The saturation field of the spin-1 XX J₁–J₂ chain with single-ion anisotropy

Each site n ∈ ℤ has a spin Sₙ of length 1 (ħ = 1), and

H = H₀ − h Sᶻ_total, with H₀ = Σₙ [SˣₙSˣₙ₊₁ + SʸₙSʸₙ₊₁ + 2 (SˣₙSˣₙ₊₂ + SʸₙSʸₙ₊₂) − 0.25 (Sᶻₙ)²].

Bracket h_sat, the least h at which the polarized state is a ground state.

Upper bounds are rounded up, after adding a tiny safety margin.

The polarized state has ⟨H₀⟩ = −0.25 per site. A magnon (one spin lowered by a step) of momentum k costs h + T(k), with T(k) = 0.25 + 2 cos k + 4 cos 2k.

With u = cos k, h + T = h + 8u² + 2u − 3.75. This is h + 6.25 at k = 0 and h + 2.25 at k = π. Over all k, the largest root in h occurs at cos k = −1/8. Below it a magnon lowers the energy, so h_sat ≥ h₁ = 3.875, where h + T = 8(u + 0.125)².

For each spin let ν = s − Sᶻ and β = S⁺/√(2s). Then, summing the quadratic form over sites, H = const + β†(h + T)β + V, with

V = Σₙ (h − 0.25) νₙ(νₙ − 1)/2.

At h = 3.875, with |A|² = A†A, β†(h + T)β = Σₙ [(1/16) |4S⁺ₙ + S⁺ₙ₊₁ + 4S⁺ₙ₊₂|²]. Every part is nonnegative at h₁, so h_sat = h₁ exactly.

For comparison, H is the sum of the translates of

K = (1/2) (Sˣ₁Sˣ₂ + Sʸ₁Sʸ₂ + Sˣ₂Sˣ₃ + Sʸ₂Sʸ₃) + 2 (Sˣ₁Sˣ₃ + Sʸ₁Sʸ₃) − (1/12) [(Sᶻ₁)² + (Sᶻ₂)² + (Sᶻ₃)²] − h[(1/3) (Sᶻ₁ + Sᶻ₂ + Sᶻ₃)],

whose polarized state lies below all its states with 1, 2, 3 and 4 magnons beyond h ≈ 5.75000, 4.125, 2.671 and 2.063 respectively (no larger number needs more than the highest of these), so h_sat ≤ 5.75001. Adding to K the best terms that cancel between translates gives 3.87501.

With coupling g on (Sᶻₙ)², the cluster S₁…S₅ confirms each h₁ as h_sat to 0.00001:

g | h₁ | reached at
−0.125 | 4 | cos k = −1/8
−0.375 | 3.75 | cos k = −1/8
−0.5 | 3.625 | cos k = −1/8
−0.75 | 3.375 | cos k = −1/8
−1 | 3.125 | cos k = −1/8